The 5dσ level of OH⁸⁺ at R = 0.8 bohr

An electron in ℝ³ has H = −½Δ − 8/r_A − 1/r_B in atomic units, with A and B fixed 0.8 apart. In ξ = (r_A+r_B)/0.8 and η = (r_B−r_A)/0.8, 5dσ has axial angular momentum m = 0, 2 nodes in ξ and 2 nodes in η. We enclose the 5dσ eigenvalue E.

Bounds are rounded outwards (lower ones down, upper ones up). Gaps and percentages come from the printed numbers, unless stated otherwise.

At R = 0 the level is the 5d state of charge 9, at −81/50. 3sσ, 4pσ and 5dσ never cross, so at large R they end at −32/9 (n = 3 on A), −2 (n = 4 on A) and −32/25 (n = 5 on A), 5dσ with parabolic numbers n₁ = 2, n₂ = 2.

With E = −(25/8)p², 2r_Ar_B(H−E) splits into
X = −∂(ξ²−1)∂ + p²(ξ²−1) − 7.2ξ on ξ > 1 and Y = −∂(1−η²)∂ + p²(1−η²) − 5.6η on |η| < 1.
Let α be X's third eigenvalue, and β Y's third. Both grow with p, and they cancel at the p of 5dσ. So any p and λ with α ≥ λ ≥ −β prove E ≥ −(25/8)p², and the reverse inequalities prove the reverse.

For a lower bound take p = 0.74 and λ = −7, and put ν = 7.2/2p = 180/37 and x = 1.48(ξ−1). Expand in Laguerre functions, f = e^(−x/2) Σ cₖLₖ(x). X is the diagonal 2.96(k+1/2) − ν(ν−1) − 7.2, plus D†D with D = x d/dx + x/2 − 143/37. D†D is a sum of squares that link neighbouring k. Dropping the squares that reach k ≥ 6 can only lower X + 7. It leaves a diagonal tail ≥ 0.237 and this form, exact in the proof and rounded here:
−17.52c₀² − 14.56c₁² − 11.60c₂² − 8.642c₃² − 5.682c₄² − 2.722c₅² + (3.865c₀ + c₁)² + (2.865c₁ + 2c₂)² + (1.865c₂ + 3c₃)² + (0.8649c₃ + 4c₄)² + (−0.1351c₄ + 5c₅)².
Gaussian elimination, here and below on the exact form, gives the pivots −2.58 (c₀), 0.424 (c₁), −81.5 (c₂), 1.49 (c₃), 2.30 (c₄), 22.1 (c₅). Each negative one counts an eigenvalue under λ, and with 2 negative pivots, α ≥ −7.

On series Σ (2l+1)uₗPₗ(η) of Legendre polynomials, Y − 7 has the form Σ [(2l+1)(l²+l−12.6)uₗ² + 5.6(l+1)(uₗ−uₗ₊₁)² + 0.5476(l+1)(l+2)(uₗ−uₗ₊₂)²/(2l+3)]. Dropping the squares that reach l ≥ 6 leaves a tail ≥ 29.4 and this symmetric 6×6 band matrix:
l | diagonal | to l+1 | to l+2 | pivot
0 | −6.635 | −5.6 | −0.3651 | −6.63
1 | −14.34 | −11.2 | −0.6571 | −9.62
2 | −3.696 | −16.8 | −0.9387 | 8.66
3 | 36.87 | −22.4 | −1.217 | 7.15
4 | 117.9 | −28 | – | 36.4
5 | 220.6 | – | – | 192
With 2 negative pivots, β ≥ 7 and E ≥ −(25/8)(0.74)² ≥ −1.712.

For an upper bound keep every square, but set the coefficients with k ≥ 6 or l ≥ 6 to zero, which can only raise α and β. At p = 0.733, λ = −7.1 and ν = 3600/733, X + 7.1 gives
−17.84c₀² − 14.91c₁² − 11.98c₂² − 9.048c₃² − 6.116c₄² − 3.184c₅² + (3.911c₀ + c₁)² + (2.911c₁ + 2c₂)² + (1.911c₂ + 3c₃)² + (0.9113c₃ + 4c₄)² + (−0.08868c₄ + 5c₅)² + (−1.089c₅)²,
with pivots −2.55 (c₀), 0.574 (c₁), −63.3 (c₂), 1.30 (c₃), −0.316 (c₄), 23.6 (c₅), so α < −7.1. Y − 7.1 gives Σ [(2l+1)(l²+l−12.7)uₗ² + 5.6(l+1)(uₗ−uₗ₊₁)² + 0.537289(l+1)(l+2)(uₗ−uₗ₊₂)²/(2l+3)]:
l | diagonal | to l+1 | to l+2 | pivot
0 | −6.742 | −5.6 | −0.3582 | −6.74
1 | −14.66 | −11.2 | −0.6447 | −10.0
2 | −4.221 | −16.8 | −0.9211 | 7.68
3 | 36.14 | −22.4 | −1.194 | 2.44
4 | 118.5 | −28 | – | −124
5 | 254.8 | – | – | 267
With 3 negative pivots, β < 7.1 and E < −1.679.

Keeping N Laguerre and L Legendre terms, and tuning p, gives these bounds on E. The spreads are the distances between the two bounds on α, and on β, at the true p.
N | L | α spread | β spread | lower | upper | gap/(−E) | time
0 | 0 | – | – | −4.78 | none | – | 5 ms
4 | 4 | 5 | 0.7 | −2.18 | −1.60 | 34% | 7 ms
5 | 6 | 3 | 0.002 | −1.88 | −1.68 | 12% | 8 ms
6 | 6 | 0.1 | 0.002 | −1.6958 | −1.6899 | 0.35% | 7 ms
8 | 6 | 4×10⁻⁷ | 0.002 | −1.69028 | −1.68992 | 0.021% | 6 ms
8 | 8 | 4×10⁻⁷ | 4×10⁻⁷ | −1.68994144 | −1.68994131 | 7.7×10⁻⁶% | 6 ms
The first row, with no squares, solves 10p + 3.6/p − 12.96/p² = 6.8. With long cuts but one whole group of squares omitted, the bound is −3.09 without 5.6(1−η) (83% too low), −3.00 without D†D (78% too low) and −1.731 without p²(1−η²) (2.4% too low).

Uncertified, the eigenfunctions of X and Y for 5dσ have ⟨ξ⟩ = 3.197, ⟨ξ²⟩ = 19.99, ⟨η⟩ = −0.274 and ⟨η²⟩ = 0.553. So ⟨1/r_A⟩ = (5/2)(3.197 − 0.274)/(19.99 − 0.553) = 0.376, ⟨1/r_B⟩ = (5/2)(3.197 + 0.274)/(19.99 − 0.553) = 0.446. Their unrounded values give ⟨−½Δ⟩ = 1.76 and, by the virial theorem, dE/dR = −0.091.

Stretching OH⁸⁺ in 5dσ, cuts that reach a gap of 0.01% before rounding give:
R | p | N | L | E
0.4 | 0.36 | 12 | 6 | [−1.6389, −1.6388]
0.8 | 0.74 | 7 | 7 | [−1.6900, −1.6899]
1.2 | 1.1 | 5 | 7 | [−1.6898, −1.6895]
2 | 1.8 | 5 | 9 | [−1.6079, −1.6078]
3 | 2.6 | 5 | 10 | [−1.5345, −1.5343]
6 | 5.1 | 5 | 13 | [−1.4311, −1.4310]
At R = 0.8 the level is below both its limits, so neither −81/50 nor −32/25 bounds it from below.